Quantum free energy of a double well coupled linearly to an oscillator at T = 1/2

With ħ and Boltzmann's constant 1, H = (p_x² + p_y²)/2 + V on the whole plane, and V = −(1/2)x² + (9/2)(−(1/2)x + y)² + x⁴. Bound F = −T ln Z, where Z = tr e^(−H/T).

Bounds are rounded outwards (lower ones down, upper ones up), and the gaps between them come from the printed numbers, unless stated otherwise.

Expanded, V = x⁴ + (5/8)x² − (9/2)xy + (9/2)y².

Take a Gaussian state centred at 0 with covariances [8/25, 3/25; 3/25, 11/50] in position and [9/8, −7/16; −7/16, 3/2] in momentum. By Wick, ⟨x⁴⟩ ≈ 0.3072, ⟨x²⟩ ≈ 0.3200, ⟨xy⟩ ≈ 0.1200 and ⟨y²⟩ ≈ 0.2200, so ⟨H⟩ ≈ 1.3125 + 0.3072 + 0.2000 − 0.5400 + 0.9900 ≈ 2.2697. The covariances' product has eigenvalues (n + ½)² = (117 − 2√71)/400, (117 + 2√71)/400, and those Bose occupations give the entropy S = Σ[(n + 1)ln(n + 1) − n ln n] ≈ 0.2845. Any state has ⟨H⟩ − TS ≥ F (Gibbs–Bogoliubov), so F ≤ 2.1275.

Oscillator states |n,m⟩ of frequencies 2 and 3 have ⟨H⟩ = (3/8)n² + (27/16)n + 3m + 75/32, whose lowest values are 2.344, 4.406, 5.344, 7.219, 7.406, 8.344. By Peierls's inequality their Boltzmann factors sum to at most Z, so all those with n, m ≤ 17 together give F ≤ 2.3345.

From below, V = (73/40)x² − (9/2)xy + (9/2)y² − 9/25 + P with P = (x² − 3/5)² ≥ 0. Dropping P lowers every level, and leaves a harmonic well with floor −9/25, Hessian [73/20, −9/2; −9/2, 9] and ω² = 1.089962, 11.560038. The floor plus Σ T ln(2 sinh(ω/2T)), about −0.360000 + 0.455851 + 1.699446, gives F ≥ 1.7952.

Golden–Thompson, tr e^(A+B) ≤ tr e^A e^B, puts F above its classical value: Z ≤ (T/2π) ∫e^(−V/T). The first factor is 0.07958, and interval arithmetic puts the integral at most 1.1894, so F ≥ 1.1787.

Jensen's inequality for paths about their centroid (Feynman–Hibbs) smears V with variance 1/(12T) = 1/6 into x⁴ + (13/8)x² − (9/2)xy + (9/2)y² + 15/16. The same formula then bounds Z from below, with an integral of at least 0.11204, so F ≤ 2.3600.

Another split, picked for its gap in a larger basis, is V = (37/8)x² − (9/2)xy + (9/2)y² − 4 + P with P = (x² − 2)². Now keep P, and let Π project on the harmonic well's states of few quanta. The levels of ΠHΠ bound F from above. Replacing P by the smaller PΠ(ΠPΠ)⁻¹ΠP (Bazley–Fox) bounds it from below, and changes only finitely many harmonic levels, so the rest sum exactly. Gaps are relative to the estimated mean energy above V's minimum, Δ ≈ 2.30.
quanta | states | F ≥ | F ≤ | gap/Δ | time
1 | 3 | 1.953 | 2.258 | 13% | <0.01 s
2 | 6 | 2.090 | 2.113 | 1.0% | <0.01 s
4 | 15 | 2.0973 | 2.0992 | 0.083% | <0.01 s
6 | 28 | 2.09766 | 2.09787 | 0.0091% | 0.01 s
8 | 45 | 2.097684 | 2.097714 | 0.0013% | 0.02 s
12 | 91 | 2.0976892 | 2.0976898 | 2.6×10⁻⁵% | 0.04 s
With 15 states the first levels lie in [2.135, 2.137], [3.427, 3.436], [5.15, 5.19], [5.551, 5.558], [7.01, 7.04], [7.04, 7.31]. With the first split, 45 states would leave an unrounded gap of 0.087% of Δ.

These are the bounds on F over a range of temperatures, with each simple method's parameters chosen anew.
T | harmonic: F ≥ | classical: F ≥ | 91 states | Gaussian: F ≤ | Peierls: F ≤ | Hibbs: F ≤
1 | 1.407 | 1.234 | [1.817, 1.818] | 1.879 | 2.167 | 1.871
1/2 | 1.795 | 1.178 | [2.097, 2.098] | 2.128 | 2.335 | 2.360
1/4 | 1.878 | 0.856 | [2.134, 2.135] | 2.158 | 2.344 | 3.163
1/8 | 1.885 | 0.550 | [2.135, 2.136] | 2.158 | 2.344 | 5.530